The hyperfine ground state of a donor with 105 nuclei

A spin 1/2, S₁, has H = Σ A S₁·I (model values, MHz) with 1 × ³¹P (I = 1/2, A = 40), 2 × ²⁹Si (I = 1/2, A = 30), 6 × ²⁹Si (I = 1/2, A = 8), 24 × ²⁹Si (I = 1/2, A = 6), 24 × ²⁹Si (I = 1/2, A = 4), 24 × ²⁹Si (I = 1/2, A = 3) and 24 × ²⁹Si (I = 1/2, A = 2). Bound the lowest energy E₀.

Bounds are rounded outwards (lower ones down, upper ones up), term by term in the sums for δ. Errors come from the printed bounds.

E₀ is at least the sum of the minima of H's parts, and for spins a ≤ b a dot product lies between −a(b+1) and ab. Nucleus by nucleus, E₀ ≥ −40×(1/2)×(1/2 + 1) − 2×30×(1/2)×(1/2 + 1) − 6×8×(1/2)×(1/2 + 1) − 24×6×(1/2)×(1/2 + 1) − 24×4×(1/2)×(1/2 + 1) − 24×3×(1/2)×(1/2 + 1) − 24×2×(1/2)×(1/2 + 1) = −381.

Call the groups' total spins S₂ to S₈. A star of bonds has no sign problem, so by Perron–Frobenius the ground state has each at its largest size, K = 1/2 for S₂, 2×1/2 = 1 for S₃, 6×1/2 = 3 for S₄, 24×1/2 = 12 for S₅, 24×1/2 = 12 for S₆, 24×1/2 = 12 for S₇ and 24×1/2 = 12 for S₈. Lieb–Mattis gives its total spin, S = |1/2 + 1 + 3 + 12 + 12 + 12 + 12 − 1/2| = 52. The collinear state gives E₀ ≤ −(1/2)×(40×1/2 + 30×1 + 8×3 + 6×12 + 4×12 + 3×12 + 2×12) = −127, and group by group E₀ ≥ −40×(1/2)×(1/2 + 1) − 30×(1/2)×(1 + 1) − 8×(1/2)×(3 + 1) − 6×(1/2)×(12 + 1) − 4×(1/2)×(12 + 1) − 3×(1/2)×(12 + 1) − 2×(1/2)×(12 + 1) = −173.5.

Slice the couplings into nested layers, each with one coupling to a sum of spins S(…):
  10 S₁·S₂ ≥ −10×(1/2)×(1/2 + 1) = −7.5
  22 S₁·S(2,3) ≥ −22×(1/2)×(3/2 + 1) = −27.5
  2 S₁·S(2,3,4) ≥ −2×(1/2)×(9/2 + 1) = −5.5
  2 S₁·S(2,3,4,5) ≥ −2×(1/2)×(33/2 + 1) = −17.5
  S₁·S(2…6) ≥ −1×(1/2)×(57/2 + 1) = −14.75
  S₁·S(2…7) ≥ −1×(1/2)×(81/2 + 1) = −20.75
  2 S₁·S(2…8) ≥ −2×(1/2)×(105/2 + 1) = −53.5
So E₀ ≥ −147.

For spin 1/2 and A > 0 the ground state has every group up and the central spin down, mixed with single flip-flops. Its energy is −ΣAK/2 − δ, where the secular equation reads δ = Σ A²K/(2ΣAK + 2δ − A). Here 2ΣAK = 508 and A²K = 40²×1/2 = 800, 30²×1 = 900, 8²×3 = 192, 6²×12 = 432, 4²×12 = 192, 3²×12 = 108, 2²×12 = 48. The right side falls with δ, so upper and lower bounds alternate, starting from half the largest A:
  δ ≤ 20 gives δ ≥ 800/508 + 900/518 + 192/540 + 432/542 + 192/544 + 108/545 + 48/546 ≥ 1.574 + 1.737 + 0.355 + 0.797 + 0.352 + 0.198 + 0.087 = 5.1
  δ ≥ 5.1 gives δ ≤ 800/478.2 + 900/488.2 + 192/510.2 + 432/512.2 + 192/514.2 + 108/515.2 + 48/516.2 ≤ 1.673 + 1.844 + 0.377 + 0.844 + 0.374 + 0.21 + 0.093 = 5.415
  δ ≤ 5.415 gives δ ≥ 800/478.83 + 900/488.83 + 192/510.83 + 432/512.83 + 192/514.83 + 108/515.83 + 48/516.83 ≥ 1.6707 + 1.8411 + 0.3758 + 0.8423 + 0.3729 + 0.2093 + 0.0928 = 5.4049
  δ ≥ 5.4049 gives δ ≤ 800/478.8098 + 900/488.8098 + 192/510.8098 + 432/512.8098 + 192/514.8098 + 108/515.8098 + 48/516.8098 ≤ 1.6709 + 1.8413 + 0.3759 + 0.8425 + 0.373 + 0.2094 + 0.0929 = 5.4059
So E₀ ≥ −(508/4 + 5.4059) = −132.4059, and E₀ ≤ −132.4049.

From above, couple spins of sizes a and b to c (a ⊗ b → c), step by step. In a coupled state Sᵢ acts as gᵢS(X) (projection theorem), with g = 1 at first. Joining X to Y adds the energy G times the product S(X)·S(Y), where G = Σ A gᵢgⱼ over the bonds between them:
  Align S(2…7) to 81/2: g = 1/81 for spin 1/2, 2/81 for spin 1, 2/27 for spin 3 and 8/27 for spin 12.
  S₁ with S(2…7), 1/2 ⊗ 81/2 → 40: product (1640 − 0.75 − 1680.75)/2 = −20.75, G = 40×(1/81) + 30×(2/81) + 8×(2/27) + 6×(8/27) + 4×(8/27) + 3×(8/27) = 460/81, energy −9545/81; g scales by (0.75 − 20.75)/1640 = −1/82 and 83/82.
  S(1…7) with S₈, 40 ⊗ 12 → 52: product (2756 − 1640 − 156)/2 = 480, G = 2×(−1/82) = −1/41, energy −480/41.
So E₀ ≤ −9545/81 − 480/41 < −129.54, with S = 52.

Diagonalizing 8 states certifies −132.4056 ≤ E₀ ≤ −132.4055 MHz. Measured from the upper end, and relative to the 5.4055 that it gains below the collinear state, the errors are 4599% for nuclei, 760% for groups, 270% for layers, <0.01% for δ's lower bound on E₀ and 53% for the coupled state. At total Sᶻ = 52, ⟨Sᶻ⟩ ≈ −0.479 for S₁, 0.493 for S₂, 0.993 for S₃, 2.999 for S₄, 11.997 for S₅, 11.999 for S₆, 11.999 for S₇ and 12.000 for S₈, which add up to it apart from rounding.